A quantum dot of 20 unit cubes in three layers

Layer 1:
· · · · ·
A · · · ·
B · · · ·

Layer 2:
· C D E F
G H I J K
L M N · ·

Layer 3:
· O · P Q
· R · · ·
· S T · ·

Layers are stacked along z, with x to the right and y up the page. Bound the lowest eigenvalue λ of the continuum −∇² in the union of A to T, with ψ = 0 on its surface. How is the kinetic energy shared between the directions?

Bounds, including the ranges in percent, are rounded outwards (lower ones down, upper ones up). Gaps and those ranges come from the printed bounds.

Enlarging the dot lowers λ, so the enclosing 5×3×3 box gives λ ≥ π²(1/25 + 1/9 + 1/9) ≥ 2.588. The ball of the same volume 20, with a radius just under 1.6839, lies lower too (Faber–Krahn), so λ ≥ π²/1.6839² ≥ 3.480. Along a wall-to-wall chord of length ℓ, the kinetic energy is at least π²/ℓ² per unit probability. Summed over the axis-parallel chords through a point, 1/ℓ² is 1/25 + 1/9 + 1/4 = 361/900 in H; 1/16 + 1/9 + 1/4 = 61/144 in C; 1/9 + 1/9 + 1/4 = 17/36 in M and N; 1/25 + 1/4 + 1/4 = 27/50 in G; 1/16 + 1/4 + 1/4 = 9/16 in E and F; 1/9 + 1/4 + 1/4 = 11/18 in L and S; and no less in A, B, D, I, J, K, O, P, Q, R and T. So λ ≥ 361π²/900 ≥ 3.958.

A plane section, which costs at least its own lowest level (certified separately), can replace two of the chords. Each cube then pays for its section and for the chord normal to it.

normal | sections and their lower bounds | a cheapest cube | λ ≥
x | CHMORS 3.56; ABGL 4.93; DINT 9.35; EJP, FKQ 9.58 | H: 3.56 + π²/25 | 3.95
y | BLMNST 4.66; CDEFOPQ 4.69; AGHIJKR 7.64 | M: 4.66 + π²/9 | 5.75
z | CDEFGHIJKLMN 2.22; ORST 9.35; AB, PQ 12.33 | C: 2.22 + π²/4 | 4.68

The inscribed 4×2×1 box CDEFHIJK gives λ ≤ 21π²/16 ≤ 12.96. A better trial state mixes the normalized ground states of four boxes, each extended by zero: u₁ on CDEFHIJK (4×2×1, level 12.96), u₂ on CHMORS (1×3×2, level 13.44), u₃ on GHILMN (3×2×1, level 13.44) and u₄ on MNST (2×1×2, level 14.81). Where they overlap, (∫uᵢuⱼ, ∫∇uᵢ·∇uⱼ) is (0.116, 0.489) for u₁u₂; (0.140, 1.01) for u₁u₃; (0.348, 1.63) for u₂u₃; (0.214, 1.30) for u₂u₄; (0.291, 1.77) for u₃u₄. These are rounded to the safe side, and ψ = u₁ + 2u₂ + 2u₃ + u₄ has ∫ψ² ≥ 15.828 and ∫|∇ψ|² ≤ 166.606, so λ ≤ 10.53.

Hersch's method gives each shared face its own number p, and adds p∫ψ² over that face to the energy on one side and −p∫ψ² on the other, which changes nothing in total. Each cube then separates into intervals with these Robin coefficients at their ends (∞ at walls), and λ is at least the lowest cube's level. The table gives each interval's two coefficients and its ground state, with rounded constants and coordinates measured within the cube, and adds up the exact levels, each rounded down.

cube | x ends: ground state | y | z | level ≥
A | (∞, ∞): sin(πx) | (0.1, ∞): sin(1.63(1−y)) | (∞, −2.2): sinh(2.14z) | 9.86 + 2.66 − 4.58 = 7.94
B | (∞, ∞): sin(πx) | (∞, −0.1): sin(1.50y) | (∞, −2.1): sinh(2.03z) | 9.86 + 2.26 − 4.12 = 8.00
C | (∞, 1.6): sin(2.20x) | (−1.5, ∞): sinh(1.29(1−y)) | (∞, 1.5): sin(2.17z) | 4.83 − 1.66 + 4.72 = 7.89
D | (−1.6, 0.6): cosh(1.66(1−x) + 0.38) | (−0.7, ∞): sin(0.921(1−y)) | (∞, ∞): sin(πz) | −2.75 + 0.84 + 9.86 = 7.95
E | (−0.6, 1.3): sinh(0.255(1−x) + 0.20) | (−0.1, ∞): sin(1.50(1−y)) | (∞, 2.6): sin(2.40z) | −0.07 + 2.26 + 5.74 = 7.93
F | (−1.3, ∞): sinh(0.978(1−x)) | (1.4, ∞): sin(2.15(1−y)) | (∞, 1.1): sin(2.06z) | −0.96 + 4.61 + 4.24 = 7.89
G | (∞, −1.1): sinh(0.553x) | (0.2, ∞): sin(1.69(1−y)) | (2.2, ∞): sin(2.33(1−z)) | −0.31 + 2.85 + 5.41 = 7.95
H | (1.1, 1.4): cos(1.43x − 0.66) | (0.1, 1.5): cos(1.05y − 0.095) | (∞, 1.6): sin(2.20z) | 2.04 + 1.10 + 4.83 = 7.97
I | (−1.4, 2.1): sinh(1.36(1−x) + 0.77) | (−0.5, 0.7): sinh(0.375(1−y) + 0.60) | (∞, ∞): sin(πz) | −1.86 − 0.15 + 9.86 = 7.85
J | (−2.1, 1.2): cosh(2.12(1−x) + 0.64) | (∞, 0.1): sin(1.63y) | (∞, ∞): sin(πz) | −4.49 + 2.66 + 9.86 = 8.03
K | (−1.2, ∞): sinh(0.790(1−x)) | (∞, −1.4): sinh(1.14y) | (∞, ∞): sin(πz) | −0.63 − 1.31 + 9.86 = 7.92
L | (∞, −0.8): sin(0.759x) | (∞, −0.2): sin(1.43y) | (2.1, ∞): sin(2.31(1−z)) | 0.57 + 2.05 + 5.33 = 7.95
M | (0.8, 0.8): cos(1.19x − 0.59) | (∞, −0.1): sin(1.50y) | (∞, 1.1): sin(2.06z) | 1.40 + 2.26 + 4.24 = 7.90
N | (−0.8, ∞): sin(0.759(1−x)) | (∞, 0.5): sin(1.84y) | (∞, 0.9): sin(1.99z) | 0.57 + 3.37 + 3.97 = 7.91
O | (∞, ∞): sin(πx) | (−1.1, ∞): sinh(0.553(1−y)) | (−1.5, ∞): sinh(1.29(1−z)) | 9.86 − 0.31 − 1.66 = 7.89
P | (∞, 1.5): sin(2.17x) | (∞, ∞): sin(πy) | (−2.6, ∞): sinh(2.57(1−z)) | 4.72 + 9.86 − 6.61 = 7.97
Q | (−1.5, ∞): sinh(1.29(1−x)) | (∞, ∞): sin(πy) | (−1.1, ∞): sinh(0.553(1−z)) | −1.66 + 9.86 − 0.31 = 7.89
R | (∞, ∞): sin(πx) | (−0.5, 1.1): sin(0.204(1−y) + 0.18) | (−1.6, ∞): sinh(1.43(1−z)) | 9.86 + 0.04 − 2.04 = 7.86
S | (∞, 1.6): sin(2.20x) | (∞, 0.5): sin(1.84y) | (−1.1, ∞): sinh(0.553(1−z)) | 4.83 + 3.37 − 0.31 = 7.89
T | (−1.6, ∞): sinh(1.43(1−x)) | (∞, ∞): sin(πy) | (−0.9, ∞): sin(0.542(1−z)) | −2.04 + 9.86 + 0.29 = 8.11

Hence λ ≥ 7.85, set by I, which beats the planes' 5.75. Subdividing tightens this. Each row below uses the optimal p on its grid for the lower bound, and Rayleigh–Ritz with piecewise triquadratic functions for the upper one. Graded parts grow as 1:3:5 from both ends.

parts per side | numbers p | functions | lower | upper | gap/upper | time
1 | 29 | 59 | 7.94 | 9.30 | 15% | 20 ms
2 equal | 356 | 831 | 8.28 | 9.11 | 9.1% | 60 ms
4 equal | 3344 | 8351 | 8.62 | 9.02 | 4.4% | 0.6 s
4 graded | 3344 | 8351 | 8.72 | 9.00 | 3.1% | 0.6 s
6 graded | 11844 | 30239 | 8.83 | 8.98 | 1.7% | 7.4 s

Let T be the ground state's kinetic energy along one axis. Multiplying that term by t is the same as dividing lengths along the axis by √t, and the new level is at most 8.98 + (t − 1)T.

axis | t | lower | upper | hence
x | 0.64 | 7.53 | 7.76 | T ≤ 4.03
x | 1.44 | 9.71 | 10.01 | T ≥ 1.65
y | 0.64 | 7.94 | 8.19 | T ≤ 2.89
y | 1.44 | 9.45 | 9.73 | T ≥ 1.06
z | 0.64 | 6.99 | 7.19 | T ≤ 5.53
z | 1.44 | 10.36 | 10.69 | T ≥ 3.13

With 8.83 ≤ λ ≤ 8.98, T is 18% to 46% of λ along x (the best trial state has 31.0%), 11% to 33% of λ along y (the best trial state has 20.8%) and 34% to 63% of λ along z (the best trial state has 48.2%).